Casimir inequalities for a spin-(½, ½, 1, 1) Heisenberg strip with four sites, one square and three hexagons per cell

Each cell n ∈ ℤ has spins aₙ, bₙ, cₙ and dₙ of lengths ½, ½, 1 and 1 (ħ = 1), and

H = Σₙ [aₙ·bₙ + aₙ·aₙ₊₁ + bₙ·bₙ₊₁ + 2 (bₙ·dₙ + cₙ·aₙ₊₁) + dₙ·cₙ₊₁].

Bound the ground-state energy per cell, e, in exact rationals by adding angular momenta.

Bounds and percentage ranges are rounded outwards (lower ends down, upper ends up), but a fraction's decimal after ≈ is rounded to the nearest. The gap and percentages come from the printed bounds.

Averaged over n, let x = ⟨aₙ·bₙ⟩, y = ⟨aₙ·aₙ₊₁ + bₙ·bₙ₊₁⟩/2, z = ⟨bₙ·dₙ + cₙ·aₙ₊₁⟩/2 and u = ⟨dₙ·cₙ₊₁⟩, so that e = x + 2y + 4z + u. A block here is two groups of spins, with one coupling inside each and one between them. The pairs in a group of total length A add up to [A(A + 1) − Σs(s + 1)]/2, and groups of lengths A ≥ B have a scalar product in [−B(A + 1), AB]. A block's lowest level, averaged over its images under the lattice's symmetries, is a linear inequality on the means, and a linear program combines these.

Single bonds give x ≥ −3/4, y ≥ −3/4, z ≥ −1 and u ≥ −2, so e ≥ −3/4 − 3/2 − 4 − 2 = −33/4 = −8.25.

Blocks of three spins:
- b₁·(a₁ + d₁) ≥ −½×(3/2 + 1), so x + z ≥ −5/4 (the last optimum had −7/4).
- a₂·(a₁ + c₁) ≥ −½×(3/2 + 1), so y + z ≥ −5/4 (was −7/4).
- d₁·(b₁ + c₂) ≥ −1×(3/2 + 1), so z + u ≥ −5/2 (was −3).
Then e = (x + z) + 2(y + z) + (z + u) ≥ −5/4 − 5/2 − 5/2 = −25/4 = −6.25. An optimal point is x = −1/4, y = −1/4, z = −1, u = −3/2. Such blocks of four, five or six gain nothing in x, y, z and u alone.

All two-group blocks of up to six among nine consecutive spins (ordered a₁, b₁, c₁, d₁, a₂, …), with 20 unknowns, stay at −25/4.

From above, take products of blocks in which two groups at full length are coupled to their least total spin. The projection theorem gives the moments, and a bond between blocks has their product. Periods of 1 and 2 cells were searched.
- Single spins, repeated every two cells: point a₁, c₁, d₁, b₂ up and b₁, a₂, c₂, d₂ down. Then x = −1/4, y = −1/4, z = −1/2 and u = −1, so e ≤ −15/4 = −3.75.
- Pairs, repeated every two cells: couple d₁ with b₁ to total spin ½, pointing down, so that ⟨b₁·d₁⟩ = −1, ⟨dᶻ₁⟩ = −2/3 and ⟨bᶻ₁⟩ = 1/6; likewise c₁ with a₂, pointing down; likewise d₂ with b₂, pointing up; likewise c₂ with a₃, pointing up. Then x = −1/36, y = −1/36, z = −1 and u = −4/9, so e ≤ −163/36 ≈ −4.5278.
- Up to five spins, repeated every cell: couple b₁ + c₂ (spin 3/2) with d₁ + a₃ (spin 3/2) to a singlet, so that, for example, ⟨b₁·a₃⟩ = −5/12, ⟨d₁·c₂⟩ = −5/3 and ⟨b₁·d₁⟩ = −5/6. Then x = 0, y = 0, z = −5/6 and u = −5/3, so e ≤ −5.

Numerically, locally translation-invariant density matrices on 9 spins certify e ≥ −5.670 (2 s for the best cluster tried), and a matrix-product state of bond dimension 32 certifies e ≤ −5.533 (1 s). The gap between the rational bounds −25/4 and −5 is 1.25, about 23% of |e| ≈ 5.533. By the numerical bounds, the rational lower bound's own error is 46 to 58% of that gap.

The matrix-product state has x = −0.113, y = −0.122, z = −0.936 and u = −1.432 (uncertified). Its excess over −25/4 is the sum of each inequality's slack times its multiplier:

inequality | slack | multiplier | product
x + z ≥ −5/4 | 0.201 | 1 | 0.201
y + z ≥ −5/4 | 0.192 | 2 | 0.384
z + u ≥ −5/2 | 0.132 | 1 | 0.132

These products, from the rounded means, add up to 0.717.

With coupling J on the x, y and u bonds, e = Jx + 2Jy + 4z + Ju. Other blocks then matter too:
- b₁·(a₁ + d₁ + b₂) ≥ −½×(2 + 1), so x + y + z ≥ −3/2.
- a₂·(a₁ + c₁ + a₃) ≥ −½×(2 + 1), so 2y + z ≥ −3/2.
- a₂·(a₁ + c₁ + b₂ + a₃) ≥ −½×(5/2 + 1), so x + 2y + z ≥ −7/4.
- a₂·(a₁ + b₂ + a₃) ≥ −½×(3/2 + 1), so x + 2y ≥ −5/4.

J | optimal x, y, z, u | e ≥
0 to 2 | −1/4, −1/4, −1, −3/2 | −4 − (9/4)J
2 to 8 | −1/4, −1/2, −1/2, −2 | −2 − (13/4)J